Klein–Gordon levels of a spinless particle in a Coulomb potential with a Gaussian well, from both sides

In the continuum in three dimensions (ħ = c = 1, unit mass), (E − V)²ψ = (1 − ∇²)ψ with V = −0.45/r − 0.3e^(−0.5r²). The less singular solution is taken at r = 0. Bound the lowest positive E for ℓ = 0, ℓ = 1 and ℓ = 2. Errors are relative to the binding energy 1 − E.

Bounds are rounded outwards (lower ones down, upper ones up). Errors come from the printed numbers.

In each sector, and for any φ(r), completing a square gives 1 − ∇² ≥ M = 1 + φ′ + (2ℓ + 2)φ/r − φ². A solution needs (E − V)² ≥ M somewhere, and V ≤ 0, so E ≥ inf L with L = V + √M. From above, a trial energy E < 1 is at or above the level once ⟨(E − V)²⟩ ≥ 1 + ⟨p²⟩ in some state, so any reduced radial function u gives E ≤ ⟨V⟩ + √(1 + ⟨p²⟩ − ⟨V²⟩ + ⟨V⟩²). From a simple start, and with coefficients from convex optimization, each step adds the term that does best and can be rounded and proved in interval arithmetic, with near ties going to the shorter formula. A few of the others, picked by rank, are compared with it, using unrounded and uncertified optima. The tables give L at a few radii, the lower bound's error, and the time to round and prove it. Errors are measured from the middle of a validated node count's interval.

Take ℓ = 0.
1. With φ = 0.283/r + 0.74, M = 0.202911/r² + 1.06116/r + 0.4524 and L ≥ 0.665, tightest at r ≈ 0.71.
2. Adding r/(4 + r²) removes 87% of the error. That gain would be 99% as large with r e^(−0.5r) and 4.5% with 1/(0.5 + r). With φ = 0.283/r + 0.627 + 0.73r/(4 + r²), M = 0.202911/r² + 0.899118/r + 0.606871 + 1.77682/(4 + r²) − 0.91542r/(4 + r²) − 1.9929r²/(4 + r²)² and L ≥ 0.7059, tightest at r ≈ 0.49 and 4.0.
3. Adding e^(−r) removes 84% of the error. That gain would be 90% as large with r/(2 + r) and 26% with r e^(−2r). With φ = 0.2821/r + 0.51 + 1.141r/(4 + r²) + 0.1263e^(−r), M = 0.20251959/r² + 0.732258/r + 0.7399 + 2.7792478/(4 + r²) − 1.16382r/(4 + r²) + 0.18134154e^(−r)/r − 0.255126e^(−r) − 3.583881r²/(4 + r²)² − 0.2882166r e^(−r)/(4 + r²) − 0.01595169e^(−2r) and L ≥ 0.71113, tightest at r ≈ 0.24, 1.0 and 2.8.
A node count gives 0.712089 < E < 0.712090.
step | L(0.06) | L(0.4) | L(1) | L(2.1) | L(4) | error | time
1 | 0.832 | 0.689 | 0.678 | 0.755 | 0.742 | 16% | 50 ms
2 | 0.7085 | 0.7060 | 0.7102 | 0.7219 | 0.7062 | 2.1% | 0.1 s
3 | 0.71309 | 0.71147 | 0.71113 | 0.71243 | 0.72020 | 0.33% | 0.2 s
u = r e^(−r) has ⟨p²⟩ = 1, ⟨V⟩ ≈ −0.5782 and ⟨V²⟩ ≈ 0.5995, so the root is about 1.3171 and E ≤ 0.739 (9.3%). u = r^0.73 e^(−0.794r) has ⟨p²⟩ ≈ 1.370513, ⟨V⟩ ≈ −0.617866 and ⟨V²⟩ ≈ 0.982519, so the root is about 1.330320 and E ≤ 0.71246 (0.13%). The Schrödinger level, near 0.8456 with its rest mass, is too high by about 46%.

Take ℓ = 1.
1. With φ = 0.4/r + 0.215, M = 1.04/r² + 0.688/r + 0.953775 and L ≥ 0.9713, tightest at r ≈ 1.4 and 9.0.
2. Adding r e^(−r) removes 72% of the error. That gain would be 88% as large with e^(−r). With φ = 0.18/r + 0.2294 + 0.291r e^(−r), M = 0.5076/r² + 0.835016/r + 0.94737564 + 1.35024e^(−r) − 0.4245108r e^(−r) − 0.084681r²e^(−2r) and L ≥ 0.97264, tightest at r ≈ 5.5 and 15.
A node count gives 0.9731609 < E < 0.9731610.
step | L(2) | L(5.4) | L(9.4) | L(15) | L(20) | error | time
1 | 0.9825 | 0.9735 | 0.9713 | 0.9721 | 0.9729 | 6.9% | 50 ms
2 | 0.98076 | 0.97265 | 0.97278 | 0.97265 | 0.97269 | 1.9% | 0.1 s
u = r² e^(−0.25r) has ⟨p²⟩ = 1/16 = 0.0625, ⟨V⟩ ≈ −0.056786 and ⟨V²⟩ ≈ 0.004547, so the root is about 1.030135 and E ≤ 0.97335 (0.70%). u = r^1.74 e^(−0.217r) has ⟨p²⟩ ≈ 0.0626369, ⟨V⟩ ≈ −0.0568544 and ⟨V²⟩ ≈ 0.0049042, so the root is about 1.0300316 and E ≤ 0.973178 (0.064%).

Take ℓ = 2.
1. With φ = 0.19/r + 0.145, M = 0.9139/r² + 0.8149/r + 0.978975 and L ≥ 0.98844, tightest at r ≈ 19.
2. Adding e^(−r) removes 97% of the error. That gain would be 99% as large with r/(1 + r²). With φ = 0.046/r + 0.1502 + 0.46e^(−r), M = 0.227884/r² + 0.8873816/r + 0.97743996 + 2.71768e^(−r)/r − 0.598184e^(−r) − 0.2116e^(−2r) and L ≥ 0.9886273, tightest at r ≈ 21.
3. Adding r e^(−0.5r) removes 66% of the error. That gain would be 98% as large with r/(1 + r²). With φ = 0.0426/r + 0.15032 + 0.456e^(−r) + 0.0024r e^(−0.5r), φ′ + 6φ/r = 0.213/r² + 0.90192/r + 0.456(6/r − 1)e^(−r) + 0.0012(14 − r)e^(−0.5r) and L ≥ 0.988631, tightest at r ≈ 12 and 25.
A node count gives 0.988632891 < E < 0.988632893.
step | L(8) | L(14) | L(22) | L(32) | L(50) | error | time
1 | 0.99023 | 0.98857 | 0.98846 | 0.98860 | 0.98882 | 1.7% | 50 ms
2 | 0.9886599 | 0.9886346 | 0.9886274 | 0.9886305 | 0.9886366 | 0.049% | 0.1 s
3 | 0.9886323 | 0.9886312 | 0.9886312 | 0.9886313 | 0.9886325 | 0.017% | 0.3 s
u = r³ e^(−0.15r) has ⟨p²⟩ = 9/400 = 0.0225, ⟨V⟩ ≈ −0.02250081 and ⟨V²⟩ ≈ 0.00060786, so the root is about 1.01113719 and E ≤ 0.9886364 (0.031%). u = r^2.96 e^(−0.15r) has ⟨p²⟩ ≈ 0.023113052, ⟨V⟩ ≈ −0.022805027 and ⟨V²⟩ ≈ 0.000626153, so the root is about 1.011438069 and E ≤ 0.98863305 (0.0014%).

Without the node counts, the best bounds above put the steps from one of these levels to the next between 0.2601 and 0.2621, and between 0.01545 and 0.01600.